Weighted Anderson clusters for the spin-(½, 3/2) Heisenberg comb

Each cell n ∈ ℤ has spins aₙ and bₙ of lengths ½ and 3/2 (ħ = 1), and

H = Σₙ [−aₙ·aₙ₊₁ + aₙ·bₙ].

Bound the ground-state energy per cell, e, by sharing each coupling among its copies in a finite cluster, equally and then optimally.

Gaps and percentage ranges come from the printed, rounded bounds, and the ranges are rounded outwards (lower ends down, upper ends up).

If the translates of K add up to H, then e is at least K's lowest level. All bounds are verified and rounded outwards. On the consecutive sites a₁, b₁, a₂, equal shares give

K = −a₁·a₂ + a₁·b₁.

The sectors of K begin at −1.5 for total spin ½ (1 multiplet), −√6/2 ≈ −1.225 for 3/2 (2) and 0.5 for 5/2 (1). So e ≥ −1.5.

On the consecutive sites a₁, b₁, a₂, b₂, a₃, b₃ (written a₁…b₃), equal shares give

K = −(1/2) (a₁·a₂ + a₂·a₃) + (1/3) (a₁·b₁ + a₂·b₂ + a₃·b₃).

The lowest sectors of K begin at −1.256 for total spin 0 (8 multiplets), −1.306 for 1 (21), −1.340 for 2 (25) and −1.377 for 3 (20). So e ≥ −1.377.

The lowest multiplet has ⟨a₁·b₁⟩ = −1.218, ⟨a₂·b₂⟩ = −1.182 and ⟨a₃·b₃⟩ = −1.218. To first order, moving part of a positive coupling to a copy with a higher mean raises the level. Optimizing and rounding gives

K = −0.5 a₁·a₂ − 0.5 a₂·a₃ + 0.25 a₁·b₁ + 0.5 a₂·b₂ + 0.25 a₃·b₃.

The lowest sectors of K begin at −1.255 for total spin 0, −1.308 for 1, −1.341 for 2 and −1.37501 for 3. So e ≥ −1.376. This cluster's −1.375 in the table below uses the shares before rounding.

Matrix-product states of bond dimension χ give e ≤ −1.352 (χ = 2), −1.3646 (χ = 4) and −1.3647 (χ = 8 to 48). For 8 of the 13 clusters tried, picked by their results, the table has the lower bound with equal shares, that level's total spin, and the bound with optimized shares. A gap is the distance to −1.3647 as a fraction of |e| ≈ 1.3647.

cluster | spins | states | equal shares | total spin | gap | optimized | gap | time
a₁b₁a₂ | 3 | 16 | −1.5 | ½ | 9.9% | −1.5 | 9.9% | 0.01 s
a₁…b₂ | 4 | 64 | −1.387 | 2 | 1.6% | −1.387 | 1.6% | 0.01 s
b₁…b₃ | 5 | 256 | −1.387 | degenerate | 1.6% | −1.387 | 1.6% | 0.01 s
a₁…b₃ | 6 | 512 | −1.377 | 3 | 0.90% | −1.375 | 0.75% | 0.07 s
b₁…b₄ | 7 | 2048 | −1.377 | degenerate | 0.90% | −1.375 | 0.75% | 0.07 s
a₁…b₄ | 8 | 4096 | −1.3735 | 4 | 0.64% | −1.3708 | 0.45% | 1 s
b₁…a₅ | 8 | 4096 | −1.404 | degenerate | 2.9% | −1.375 | 0.75% | 0.2 s
b₁…b₅ | 9 | 16384 | −1.3735 | degenerate | 0.64% | −1.3708 | 0.45% | 3 s

So −1.3708 ≤ e ≤ −1.3647. The lower bound comes from the row a₁…b₄, whose shares are listed below. The cluster b₁…a₅, which cuts a₁·a₂, a₁·b₁ on the left and a₅·a₆, a₅·b₅ on the right, leaves an optimized gap of 0.0103, which is 1.7 times the 0.0061 of a₁…b₄, which cuts a₀·a₁ on the left and a₄·a₅ on the right. On a₁…b₃ optimizing gains 0.002. With the rest kept equal, reweighting aₙ·aₙ₊₁ alone recovers under 0.1% of the unrounded gain; aₙ·bₙ alone, over 99.9%.

On a₁…b₄, the rounded shares below, listed from left to right, prove e ≥ −1.3708. At the optimum, some state of the lowest level gives all copies of a term one mean. The means are uncertified.

term | copies' means at equal shares | new shares | common mean at the optimum | trial state
aₙ·aₙ₊₁ | 0.16, 0.17, 0.16 | −0.29, −0.42, −0.29 | 0.163 | 0.154
aₙ·bₙ | −1.22, −1.19, −1.19, −1.22 | 0.16, 0.34, 0.34, 0.16 | −1.208 | −1.210

The classical energy is −1, so fluctuations deepen it by 36.4 to 37.1%. Linear spin-wave theory gives −1.3084, above [−1.3708, −1.3647].

With coupling J on aₙ·bₙ, the cluster a₁…b₃ has these rounded best shares. The upper bounds use χ ≤ 16.

J | equal-share bound | shares of aₙ·aₙ₊₁ | aₙ·bₙ | e ≥ | e ≤
0.25 | −0.504 | −0.5, −0.5 | 0.07, 0.11, 0.07 | −0.503 | −0.491
0.5 | −0.785 | −0.5, −0.5 | 0.14, 0.22, 0.14 | −0.783 | −0.770
1.5 | −1.986 | −0.5, −0.5 | 0.4, 0.7, 0.4 | −1.9835 | −1.9753
2 | −2.6008 | −0.5, −0.5 | 0.5, 1, 0.5 | −2.5990 | −2.5921